Exactly solvable pieces for the spin-1/2 Heisenberg model on the anisotropic honeycomb lattice, J = (2/3, 1)

Spins 1/2 sit on the infinite anisotropic honeycomb lattice. Its 2D cell has two sites (A1, A2), and A2(−1,0) is A2 shifted by (−1,0) cells. Each cell's three bonds form two symmetry classes:
class 1, J₁ = 2/3: A1–A2, A1–A2(−1,0) (making chains)
class 2, J₂ = 1: A1–A2(0,−1) (making dimers)
H = Σ J Sᵢ·Sⱼ counts each bond once, with ħ = 1. Bound the ground-state energy per site, e.

Decimal bounds are rounded outwards (lower ones down, upper ones up). Gaps and percentages come from the printed numbers.

Let cₖ be the mean of ⟨S·S⟩ over class k. The classes have 1 and 1/2 bonds per site, so e = (2/3)c₁ + (1/2)c₂. An operator inequality on a small piece, averaged over its symmetry copies, constrains c₁ and c₂ in any state. Minimizing e under such constraints gives a lower bound. A piece's sites are numbered as listed, and a sum of spins shares its letter with its quantum number.

Single bonds allow −3/4 ≤ c₁, c₂ ≤ 1/4, so e ≥ −7/8, with the optimum c = (−3/4, −3/4).

Stars.
(a) On the two-arm star {A1, A2, A2(0,−1)}, K = S₂+S₃ and T = S₁+K give S₁·K = (1/2)T(T+1) − (1/2)K(K+1) − 3/8, with minimum −1 at (K, T) = (1, 1/2) (next 0 at (0, 1/2), then 1/2 at (1, 3/2)). Its bonds 1–2 (class 1) and 1–3 (class 2) give c₁ + c₂ ≥ −1, which the last optimum's −3/2 violates.
(b) On the three-arm star {A1, A2, A2(−1,0), A2(0,−1)}, K = S₂+S₃+S₄ and T = S₁+K give S₁·K = (1/2)T(T+1) − (1/2)K(K+1) − 3/8, with minimum −5/4 at (K, T) = (3/2, 1) (next −3/4 at (1/2, 0), then 1/4 at (1/2, 1)). Its bonds 1–2, 1–3 (class 1) and 1–4 (class 2) give 2c₁ + c₂ ≥ −5/4, which the last optimum's −9/4 violates.
By (a) and (b), e = (1/3)(c₁ + c₂) + (1/6)(2c₁ + c₂) ≥ −1/3 − 5/24 = −13/24, now at c = (−1/4, −3/4).

Trial states give upper bounds.
Put A2 down and A1 up in every cell. Then 2 of 2 and 1 of 1 bonds are antiparallel, so c = (−1/4, −1/4) and e ≤ −7/24 < −0.2916.
On each antiparallel bond, with i up and j down, now apply exp(−2iθ SˣᵢSʸⱼ), and write s = sin θ, u = cos θ. These gates commute, and a partner of spin S shortens a site's mean spin by u^(2S). Summing 2S over a site's partners gives m = 3. With g = uᵐ⁻¹, a gated bond's ⟨S·S⟩ is multiplied by gᵢgⱼ + s(gᵢ + gⱼ):
  c₁ = −(1/4)u⁴ − (1/2)su²
  c₂ = −(1/4)u⁴ − (1/2)su²
At s = 0.36, c ≈ (−0.3461, −0.3461) and e ≤ −0.4037.
Or isolate the bond {A1, A2(0,−1)}, repeated in every cell. Rotation-averaged ground states make all other bonds vanish. So e ≤ (−3/4)/2 = −3/8 = −0.375.

Each row keeps the pieces above it, except in the last column. Gaps run from the exact fractions above to the −0.4037 of the gated state, relative to its magnitude.
pieces added | inequalities kept for these pieces (the strongest for each left side) | e ≥ | gap | e ≥ from these and single bonds
single bonds | 4 | −0.8750 | 117% | −0.8750
stars | 3 | −0.5417 | 34% | −0.5417
Of the inequalities kept in all rows together, one isn't printed above, as no bound in the table needs it.

So −0.5417 ≤ e ≤ −0.4037. The gated state leaves slack 0.3078 in (a) and 0.2117 in (b). Multiplied by 1/3 and 1/6, that is 74% and 26% of the gap of 0.1380. With e ≤ −0.4037, the inequalities above force −0.664 ≤ c₁ ≤ −0.043; c₂ ≤ 0.078.

Varying J₁ alone also uses:
  2c₁ ≥ −1, from equal weights on the two-arm star {A1, A2, A2(−1,0)}
The bound is then a broken line:
J₁ | optimal c | e ≥
0 to 1 | (−1/4, −3/4) | −3/8 − (1/4)J₁
1 to 2 | (−1/2, −1/4) | −1/8 − (1/2)J₁